The transverse-field Ising model on a 14-site fragment of the body-centred cubic lattice, at Γ = 0.5

With Pauli matrices on 14 sites, H = C − Γ Σ Xᵢ and C = Σ J ZᵢZⱼ over 21 bonds:
J = 1 on 1–2, 2–3, 2–4, 2–5, 3–6, 3–7, 4–6, 4–7, 5–7, 6–8, 7–8, 7–9, 8–10, 8–11, 8–12, 9–11, 9–12, 10–13, 11–13, 12–13, 13–14
Bound the lowest energy E₀.

Bounds are rounded outwards (lower ones down, upper ones up), and the values g(b) are rounded down before they are summed. Errors come from the printed bounds.

C is least, −21, in 2 configurations, such as {1,3,4,5,8,9,13} down. So −21 − 14×0.5 = −28 ≤ E₀ ≤ −21. Give each site half of its bonds' energy, of size at most ½Σ|J|. Xᵢ anticommutes with that, so E₀ ≥ −2×√(0.5² + 0.5²) − 2×√(0.5² + 1²) − 6×√(0.5² + 1.5²) − 2×√(0.5² + 2²) − 2×√(0.5² + 2.5²) ≥ −22.360.

No off-diagonal element is positive, so E₀ ≥ min Hψ/ψ over configurations, for any ψ > 0 (Barta). Take ψ = r^(C/2) with r = 0.582. If flipping site i raises C by 2bᵢ, then Hψ/ψ = Σ g(bᵢ) with g(b) = −b/2 − 0.5×0.582ᵇ, which is at least −2.534 at b = 5, −2.058 at 4, −1.599 at 3, −1.17 at 2, −0.791 at 1, −0.5 at 0, −0.36 at −1, −0.477 at −2, −1.037 at −3, −2.358 at −4, −4.988 at −5. The worst configuration at 8 of the 22 values of C:
C | configurations | down spins of the worst | Hψ/ψ
−21 | 2 | {1,3,4,5,8,9,13} | 2g(5) + 2g(4) + 6g(3) + 2g(2) + 2g(1) ≥ −22.7
−19 | 4 | {2,6,7,10,11,12} | 2g(5) + g(4) + 6g(3) + 3g(2) + g(1) + g(−1) ≥ −21.381
−17 | 6 | {1,3,4,8,9,13} | g(5) + g(4) + 7g(3) + 2g(2) + 2g(1) + g(−2) ≥ −20.184
−7 | 732 | {1,3,4,9,13} | g(4) + 3g(3) + g(2) + 6g(1) + g(0) + g(−2) + g(−5) ≥ −18.736
1 | 3028 | {2…9,13} | g(4) + 2g(3) + g(2) + 4g(1) + 2g(−2) + 3g(−3) + g(−5) ≥ −18.643
7 | 732 | {1,3…12} | g(4) + g(2) + g(1) + 2g(0) + 5g(−1) + 2g(−3) + 2g(−5) ≥ −18.869
13 | 86 | {2} | g(4) + g(1) + g(0) + 3g(−1) + g(−2) + 4g(−3) + g(−4) + 2g(−5) ≥ −21.388
21 | 2 | {} | 2g(−1) + 2g(−2) + 6g(−3) + 2g(−4) + 2g(−5) ≥ −22.588
The other 14 values of C give at least −21.138, so Barta's bound is E₀ ≥ −22.7.

The eigenvector certifies −21.72596 ≤ E₀ ≤ −21.72595. It has mean X ≈ 0.20, and weight ≈ 0.82 on the 2 minima of C. Optimized Barta and Rayleigh bounds, with sizes counted after symmetry, and errors from that upper end relative to the 0.72595 that it gains below −21:
  log ψ ∝ C (1 parameter): −22.692 (133%) and −21.502 (31%)
  a weight per bond (8 parameters): −22.277 (76%) and −21.586 (19%)
  + ZᵢZⱼ at distance 2 (19 parameters, 0.2 s): −21.776 (6.9%) and −21.684 (5.8%)
  + all ZᵢZⱼ (37 parameters, 0.1 s): −21.756 (4.1%) and −21.714 (1.6%)
  + any function of each bᵢ (44 parameters, 0.6 s): −21.7305 (0.63%) and −21.7237 (0.31%)
Minimizing ⟨H⟩ subject only to ⟨O†O⟩ ≥ 0 needs no enumeration. It gives −21.809 (11%; 117 moments) with O spanned by 1 and single Paulis, −21.809 (11%; 238 moments) with bond ZZ too and −21.72662 (0.092%; 1402 moments, 1 s) with all bond strings.

The two simple lower bounds at other fields, each retuned:
Γ | anticommutation ≥ | r | Barta ≥ | E₀ ≤
0.25 | −21.36 | 0.49 | −21.59 | −21.18
1 | −25.74 | 0.69 | −26.07 | −23.80
3 | −47.56 | 0.854 | −47.65 | −44.01
10 | −141.81 | 0.9515 | −141.82 | −140.53